First hole band in a continuum model of twisted bilayer WSe₂ at 2°

Take a moiré period of 9.5 nm and a mass of 0.43 mₑ, rounded so that a wave p = (h, j), in reciprocal vectors 60° apart, costs 52|p|² = 52(h² + hj + j²) meV. Summing over g = (1, 0), (−1, 1), (0, −1), and with illustrative couplings, one valley's holes see −16 Σ cos(g·r + 145°) in layer 1 and −16 Σ cos(g·r − 145°) in layer 2. Tunnelling out of layer 2 multiplies by −18 Σ exp(iq·r), over q = (−1/3, −1/3), (2/3, −1/3), (−1/3, 2/3). Bloch vector k has p = k + G + K in layer 1 and k + G − K in layer 2, with K = (1/3, 1/3). G is any reciprocal vector. With bands E₁(k) ≤ E₂(k) ≤ …, bound the first one's width W and the gap Δ = min E₂ − max E₁, and test whether the band is topological.

Bounds not marked as approximate are rounded outwards (lower ones down, upper ones up), scaled squared distances up and margins down. Percentages and bounds on W and Δ come from the printed numbers.

The potential is at least −43.6 and the tunnelling at most 54 in norm, so H ≥ 52|p|² − 97.6. Using that on the waves beyond a cutoff, in the Schur complement, gives a lower matrix to set against Ritz's. At Γ and ±K, combine each wave with its turns by 120°, which takes (1, 0) to (−1, 1), and by 240°, weighted by 1, ωᵐ and ω²ᵐ, with ω = exp(2πi/3). H conserves this rotation index m, and the waves with |p|² ≤ 1/3 give these small matrices:

k | m | layer: diagonal entry | size of coupling | lowest level ≤ | with more waves
Γ | 0 | 1: 52/3 − 16 cos 145° ≈ 30.44; 2: 52/3 − 16 cos 145° ≈ 30.44 | 36 | −5.56 | [−6.79, −6.78]
Γ | 1 | 1: 52/3 − 16 cos 265° ≈ 18.73; 2: 52/3 − 16 cos 265° ≈ 18.73 | 18 | 0.73 | [−5.19, −5.18]
Γ | 2 | 1: 52/3 − 16 cos 25° ≈ 2.832; 2: 52/3 − 16 cos 25° ≈ 2.832 | 18 | −15.16 | [−16.08, −16.07]
K | 0 | 1: 52/3 − 16 cos 145° ≈ 30.44; 2: 0 | 18√3 | −19.47 | [−21.88, −21.87]
K | 1 | 1: 52/3 − 16 cos 25° ≈ 2.832 | – | 2.84 | [−8.89, −8.88]
K | 2 | 1: 52/3 − 16 cos 265° ≈ 18.73 | – | 18.73 | [3.16, 3.17]

Inversion with the layers swapped gives −K the levels of K, with the same m. In the whole zone |k| ≤ 1/√3, and one lower matrix serves for all levels below −5 if the omitted waves lie higher:

waves | omitted waves at least | upper − lower for E₁ and E₂ at the corners
24 | 52(√(13/3) − 1/√3)² − 97.6 ≈ 20 | up to about 1.3
42 | 52(√(19/3) − 1/√3)² − 97.6 ≈ 98 | up to about 0.037
72 | 52(√(31/3) − 1/√3)² − 97.6 ≈ 264 | up to about 0.00012

The symmetry k → −k, the rotations and a mirror with complex conjugation leave 1/12 of the zone, a triangle with corners Γ = (0, 0), M = (1/2, 0) and K = (1/3, 1/3). Cut it into cells, and let μ ≤ E₁ be the lower matrix's least eigenvalue. For any point c, μ − 52|k − c|² is concave in k, so its least value at the corners bounds the whole cell. With rounded entries, four triangles give E₁ ≥ −22.45:

corners | μ there | c | 52 × squared distance to c | least difference
Γ, M, (1/6, 1/6) | −16.08, −21.09, −19.61 | (0.35, 0) | 6.37, 1.17, 1.61 | −22.45
(1/6, 1/6), (1/3, 1/12), K | −19.61, −20.65, −21.88 | (0.33, 0.26) | 2.64, 1.60, 0.30 | −22.25
(1/3, 1/12), (5/12, 1/6), K | −20.65, −21.49, −21.88 | (0.33, 0.26) | 1.60, 0.43, 0.30 | −22.25
(1/3, 1/12), M, (5/12, 1/6) | −20.65, −21.09, −21.49 | (0.44, 0.11) | 0.78, 0.48, 0.13 | −21.62

From above, freeze each cell's lowest state at its centre. Its energy is convex in k, so the corners prove E₁ ≤ −14.45:

corners | frozen state's energy there
Γ, (1/4, 0), (1/12, 1/12) | −14.45, −17.81, −17.04
(1/12, 1/12), (1/4, 0), (1/6, 1/6) | −16.85, −18.36, −19.18
(1/6, 1/6), M, K | −18.89, −19.60, −20.93
(1/4, 0), M, (1/6, 1/6) | −18.57, −20.35, −18.62

E₂ is bounded from below like E₁, after adding to the lower matrix a large multiple of the projector on the centre's lowest state, which has rank one. Conversely, E₁ ≤ −21.8779 at K, E₁ ≥ −16.0737 at Γ and E₂ ≤ −10.6888 at M, so Δ ≤ 5.3849 and W ≥ 5.8042. The slack is the distance to that, as a share of it. Now bisect the worst cell repeatedly, each half keeping its parent's bound if that is better. Here the corner values and distances aren't rounded.

triangles, at most | min E₁ ≥ | max E₁ ≤ | min E₂ ≥ | W ≤ | slack | time
4 | −22.31 | −14.45 | −11.99 | 7.86 | 35% | 0.1 s
16 | −21.8831 | −16.0731 | −10.7536 | 5.8100 | 0.10% | 0.7 s
64 | −21.8831 | −16.0731 | −10.6890 | 5.8100 | 0.10% | 1.5 s

So 5.8042 ≤ W ≤ 5.8100 and 5.3841 ≤ Δ ≤ 5.3849 meV. The band is isolated, with Δ/W ≥ 0.92, and has m = 2, 0 and 0 at Γ, K and −K. Up to sign, their sum is the Chern number modulo 3, so it isn't zero.

As the bias (half of which is added to layer 1, and half taken from the last layer) varies from its 0 meV, these are the lowest state's m and the least margin by which it lies below the next:

bias | Γ | K | −K
0 | 2, by 9.2 | 0, by 12 | 0, by 12
5 | 2, by 9.4 | 0, by 16 | 0, by 9.8
15 | 2, by 10 | 0, by 22 | 0, by 4.0
40 | 2, by 14 | 0, by 38 | 1, by 6.9
80 | 2, by 16 | 0, by 46 | 1, by 15

So bands 1 and 2 touch at −K between 15 and 40.